A two-dimensional donor in a disc with a magnetic field: local-energy bounds

In effective atomic units, H = ½(−i∇ + A)² − 1/r acts in the 2D continuum region r < 6, with ψ = 0 at r = 6. The vector potential A_φ = 0.025r describes a uniform field B = 0.05. States go as e^(imφ). Bound E, the second level with m = −2, from both sides. Levels are counted within that sector.

Bounds, including intermediate ones, are rounded outwards (lower ones down, upper ones up). Gaps and shortfalls come from the printed numbers.

Here ½(m/r + A_φ)² = 2/r² − 0.05 + 0.0003125r². The terms −0.05 + 0.0003125r² are at least −0.05. Removing the wall at r = 6 lowers every level, to the Coulomb level n = 2 + 3/2 = 7/2, so E ≥ −1²/(2·3.5²) − 0.05 ≥ −0.09082. A share 0.29 of the kinetic energy holds −1/r above its level n = 5/2, −0.08/0.29. The other 0.71 sees the empty cavity, whose second level exceeds 0.984, so E ≥ 0.71·0.984 − 0.08/0.29 − 0.05 ≥ 0.3727. The tangent 1/r ≤ (39/32)/r² + 8/39 turns the empty cavity's Bessel order 2 into 5/4. That function's second positive zero exceeds 7.372, so E ≥ 7.372²/72 − 8/39 − 0.05 ≥ 0.4996.

Put r = 6x and write the radial function as r² f(x). On 0 < x < 1,
  Hf = [−100x f″ − 500f′ − (1200 + 360x − 81x³)f]/(7200x).
The boundary condition is f(1) = 0. Any such f with one simple node and a bounded local energy e = Hf/f is the second eigenfunction of H − e, with eigenvalue 0, so E lies between the extremes of e. The node is put at x = 4/7. For e to stay finite, f needs f′(0) = −(12/5)f(0) (the cusp), f″(1) = −5f′(1) and f″(4/7) = −(35/4)f′(4/7).

The simplest choice is f = 19120 − 45888x − 34255x² + 173555x³ − 158445x⁴ + 45913x⁵ = (1 − x)(4 − 7x)(4780 + 1673x − 12328x² + 6559x³). Then e = (7440700 − 5108060x − 1015180x² − 741909x³ − 332856x⁴ + 177093x⁵)/(11472000 + 4015200x − 29587200x² + 15741600x³), which is least at x = 1 and greatest at x = 0, so 0.255 ≤ E ≤ 0.649.

Degree 6 allows:
  f = (1 − x)(4 − 7x)(120 + 42x − 380x² + 313x³ − 77x⁴) = 480 − 1152x − 1142x² + 5726x³ − 6411x⁴ + 3038x⁵ − 539x⁶,
  f′ = −1152 − 2284x + 17178x² − 25644x³ + 15190x⁴ − 3234x⁵,
  f″ = −2284 + 34356x − 76932x² + 60760x³ − 16170x⁴,
  7200x·Hf = 2580000x − 10239480x² + 14094000x³ − 8132472x⁴ + 1803858x⁵ + 16926x⁶ − 325251x⁷ + 246078x⁸ − 43659x⁹,
  e = (215000 − 262040x + 77640x² − 5626x³ − 1020x⁴ + 8451x⁵ − 2079x⁶)/(288000 + 100800x − 912000x² + 751200x³ − 184800x⁴).
Expand both polynomials in x^j(1 − x)^(6 − j):
j | numerator | denominator | ratio
0 | 215000 | 288000 | 0.747
1 | 1027960 | 1828800 | 0.562
2 | 1992440 | 3912000 | 0.509
3 | 1984534 | 3871200 | 0.513
4 | 1052542 | 1924800 | 0.547
5 | 279893 | 468000 | 0.598
6 | 30326 | 43200 | 0.702
The denominators are positive, so f has no other zero and e is a weighted mean of the ratios. Rows 2 and 0 prove 0.509 ≤ E ≤ 0.747.

Degree 7 does better:
  f = (1 − x)(4 − 7x)(820 + 287x − 1628x² − 486x³ + 1847x⁴ − 714x⁵) = 3280 − 7872x − 3929x² + 17973x³ + 1338x⁴ − 26575x⁵ + 20783x⁶ − 4998x⁷,
  f′ = −7872 − 7858x + 53919x² + 5352x³ − 132875x⁴ + 124698x⁵ − 34986x⁶,
  f″ = −7858 + 107838x + 16056x² − 531500x³ + 623490x⁴ − 209916x⁵,
  7200x·Hf = 12980400x − 30194580x² − 24169080x³ + 110873988x⁴ − 93607929x⁵ + 24567813x⁶ − 1375902x⁷ − 353295x⁸ + 1683423x⁹ − 404838x¹⁰,
  e = (1081700 + 458460x − 2646300x² + 1159869x³ + 20004x⁴ + 72558x⁵ + 49869x⁶ − 19278x⁷)/(1968000 + 688800x − 3907200x² − 1166400x³ + 4432800x⁴ − 1713600x⁵).
Expand both polynomials in x^j(1 − x)^(7 − j):
j | numerator | denominator | ratio
0 | 1081700 | 1968000 | 0.5496
1 | 8030360 | 14464800 | 0.5552
2 | 22820160 | 41553600 | 0.5492
3 | 32664769 | 58509600 | 0.5583
4 | 25225180 | 43351200 | 0.5819
5 | 10221384 | 17174400 | 0.5952
6 | 1985633 | 3578400 | 0.5549
7 | 176882 | 302400 | 0.5849
Rows 2 and 5, rounded outwards, prove 0.5491 ≤ E ≤ 0.5952. Subdivision sharpens that to 0.5496 ≤ E ≤ 0.5850, with e least at x = 0.

The next level in the sector is Δ ≈ 0.843 higher. Polynomials that share a numerical solution's node, near x = 0.5686, are fitted to flatten e about its energy. Checked exactly, they give:
degree | lower | upper | gap/Δ | seconds
7 | 0.557 | 0.575 | 0.021 | 0.01
9 | 0.56590 | 0.56657 | 7.9e-4 | 0.02
11 | 0.566191 | 0.566209 | 2.1e-5 | 0.03
13 | 0.56619953 | 0.56619982 | 3.4e-7 | 0.04

At E ≈ 0.5662 the eigenfunction's series begins 1 − 2.4x − 1.30x² + 5.81x³ − 0.356x⁴ − 5.68x⁵, and f/3280 begins 1 − 2.4x − 1.20x² + 5.48x³ + 0.408x⁴ − 8.10x⁵. The printed f of degree 7 has ⟨r⟩ ≈ 3.292, against 3.299 for the eigenfunction (both uncertified). Its bounds are 0.042 Δ apart, while its mean energy is only 4.3e-5 Δ below E (from unrounded values). With the node held at 4/7, the fit of degree 13 gives only 0.555 ≤ E ≤ 0.580, a gap of 0.030 Δ. The comparison bounds fall short of the best upper bound by 0.78 Δ (free atom), 0.23 Δ (shared kinetic energy) and 0.079 Δ (inverse-square tangent).

Local-energy bounds on the lowest level at five values of m:
m | lower | upper
1 | −0.17654 | −0.17653
0 | −1.99989 | −1.99988
−1 | −0.22654 | −0.22653
−2 | 0.01865 | 0.01866
−3 | 0.22825 | 0.22826
So E lies above the lowest levels of m = 1, 0, −1, −2 and −3.